Ground-state bootstrap of an anharmonic well in a magnetic field

A spinless particle of unit mass and charge moves in ℝ³, with ħ = 1, in a uniform field B = 2 along z. H = ½(p − A)² + V, with A = ½B(−y, x, 0) and
  V = (x² − 1)² + 0.5y² + 0.5x²y² + (z − x)².
Bound the ground energy E₀ on both sides.

Bounds, including those on trial energies, are rounded outwards (lower ones down, upper ones up). Widths, growth factors and percentages come from the printed numbers, and keep two significant digits.

Expanded,
  H = 0.5p_x² + 0.5p_y² + 0.5p_z² − xp_y + yp_x + x⁴ + 0.5x²y² − 0.5x² − 2xz + y² + z² + 1.
Means are averaged over the symmetries y → −y with complex conjugation; (x, y, z) → (−x, −y, −z). The equations of motion are
  i[H, x] = p_x + y
  i[H, y] = p_y − x
  i[H, z] = p_z
  i[H, p_x] = p_y − 4x³ − xy² + x + 2z
  i[H, p_y] = −p_x − x²y − 2y
  i[H, p_z] = 2x − 2z
and stationarity gives
  O = xy: ⟨xp_y⟩ + ⟨yp_x⟩ − ⟨x²⟩ + ⟨y²⟩ = 0
  O = xp_x: ⟨p_x²⟩ + ⟨xp_y⟩ + ⟨yp_x⟩ − 4⟨x⁴⟩ − ⟨x²y²⟩ + ⟨x²⟩ + 2⟨xz⟩ = 0
  O = yp_y: ⟨p_y²⟩ − ⟨xp_y⟩ − ⟨yp_x⟩ − ⟨x²y²⟩ − 2⟨y²⟩ = 0
  O = zp_z: ⟨p_z²⟩ + 2⟨xz⟩ − 2⟨z²⟩ = 0
No operator lowers the ground energy, so ⟨O†[H, O]⟩ ≥ 0:
  O = x − iy: −⟨xp_y⟩ + ⟨yp_x⟩ + ⟨x²⟩ + ⟨y²⟩ + 1 ≥ 0
  O = p_x + ip_y: −⟨p_x²⟩ − ⟨p_y²⟩ + 4⟨x³p_y⟩ − ⟨x²yp_x⟩ + ⟨xy²p_y⟩ − ⟨xp_y⟩ − 2⟨yp_x⟩ − 2⟨zp_y⟩ + 6.5⟨x²⟩ + 0.5⟨y²⟩ + 0.5 ≥ 0
  O = p_x − ip_y: ⟨p_x²⟩ + ⟨p_y²⟩ − 4⟨x³p_y⟩ + ⟨x²yp_x⟩ − ⟨xy²p_y⟩ + ⟨xp_y⟩ + 2⟨yp_x⟩ + 2⟨zp_y⟩ + 6.5⟨x²⟩ + 0.5⟨y²⟩ + 0.5 ≥ 0
  O = p_x − ix: −⟨p_x²⟩ + ⟨xp_y⟩ − ⟨yp_x⟩ − 4⟨x⁴⟩ − ⟨x²y²⟩ + 7⟨x²⟩ + 2⟨xz⟩ + 0.5⟨y²⟩ ≥ 0
  O = p_z − iz: −⟨p_z²⟩ + 2⟨xz⟩ − 2⟨z²⟩ + 1.5 ≥ 0
Products of x and p are Weyl-ordered.

The lowest Landau level and V ≥ 0 give E₀ ≥ 1. With mixed moments, H equals 1.96 + 0.5x²y² + Σ v†Gv, where the positive pivots of G's Gaussian elimination show that it is a sum of squares:
  v = (x², 1), G = [1, −1.015; −1.015, 1.08], pivots ≈ 1.0, 0.050
    v†Gv = x⁴ − 2.03x² + 1.08
  v = (ip_z, p_y, ip_x, z, iy, x), G = [0.5, −0.128, 0, 0.617, 0, −0.441; −0.128, 0.5, −0.377, 0, −0.675, −0.5; 0, −0.377, 0.5, −0.313, 0.5, 0.748; 0.617, 0, −0.313, 1, −0.185, −1; 0, −0.675, 0.5, −0.185, 1, 0.827; −0.441, −0.5, 0.748, −1, 0.827, 1.53], pivots ≈ 0.50, 0.47, 0.20, 0.0094, 0.015, 0.0014
    v†Gv = 0.5p_x² + 0.5p_y² + 0.5p_z² − xp_y + yp_x + 1.53x² − 2xz + y² + z² − 2.04
So E₀ ≥ 1.96.

By themselves, squares O†O with O above weight 2 add nothing, since their leading terms can't cancel. They count in the rows that impose both ⟨O†O⟩ ≥ 0 and ⟨O†[H, O]⟩ ≥ 0. The weights are 1 for x and y and 2 for z and each momentum. The table has the least and greatest ⟨H⟩ that the constraints allow, for all O up to a weight, from exactly checked semidefinite duals. The width between them is relative to E₀ − min V ≈ 2.75.

constraints | free moments | lower | upper | width | seconds
squares only | 15 | 2.01 | none | — | 0.07
both, weight 2 | 10 | 2.01 | 2.93 | 0.33 | 0.1
both, weight 3 | 34 | 2.716 | 2.87 | 0.056 | 0.3
both, weight 4 | 64 | 2.74846 | 2.7522 | 0.0014 | 2
both, weight 5 | 146 | 2.7486970 | 2.748776 | 2.9×10⁻⁵ | 25
both, weight 6 | 236 | 2.74869981 | 2.74869982 | 3.6×10⁻⁹ | 210

A trial state with 24 oscillator states a mode gives E₀ ≤ 2.74869982. With constraints left out at weight 4, each bound's distance from the opposite end of the best interval, [2.74869981, 2.74869982], grows by the factor in brackets:

restriction | lower | upper
momenta appear in no product | 2.679 (×290) | 2.89 (×40)
no product of two momenta | 2.7460 (×11) | 2.798 (×14)
no O above weight 2 mixes variables | 2.699 (×210) | 2.846 (×28)
⟨O†[H, O]⟩ ≥ 0 only to weight 3, stationarity kept | 2.716 (×140) | 2.87 (×35)
⟨O†O⟩ only to weight 3 | 2.7460 (×11) | 2.806 (×16)

With ⟨H⟩ at most the trial state's energy, the constraints bound other means, beside uncertified values.

mean of | certified at weight 4 | an optimum with squares only
L = xp_y − yp_x | [0.1401, 0.1455] | 0.56
x² + y² | [0.7857, 0.7895] | 1.31
x² − y² | [0.1819, 0.1863] | 0.71
(x² + y²)² | [1.0930, 1.1007] | not fixed

The trial states (x + iy)ᵐ exp(−(x² + y²)/4v − z²/1.4) have energies
  m = 0: 0.25/v + 239/140 + 0.5v + 3.5v² ≤ 3.005 at v = 0.31
  m = 1: 0.5/v + 99/140 + v + 10.5v² ≤ 3.595 at v = 0.27
At B = 0, weight 4 and a trial state put the ground energy in [2.38817, 2.38873], so the diamagnetic shift is in [0.359969, 0.360530]. Keeping the zero-field state adds B²⟨x² + y²⟩/8 ≈ 0.4598, which is 28% above the shift's upper bound. In other fields, at weight 4:

B | E₀ | ⟨xp_y − yp_x⟩
1 | [2.4862, 2.4896] | [0.0567, 0.0614]
3 | [3.108, 3.124] | [0.31, 0.43]
4 | [3.508, 3.529] | [0.64, 0.93]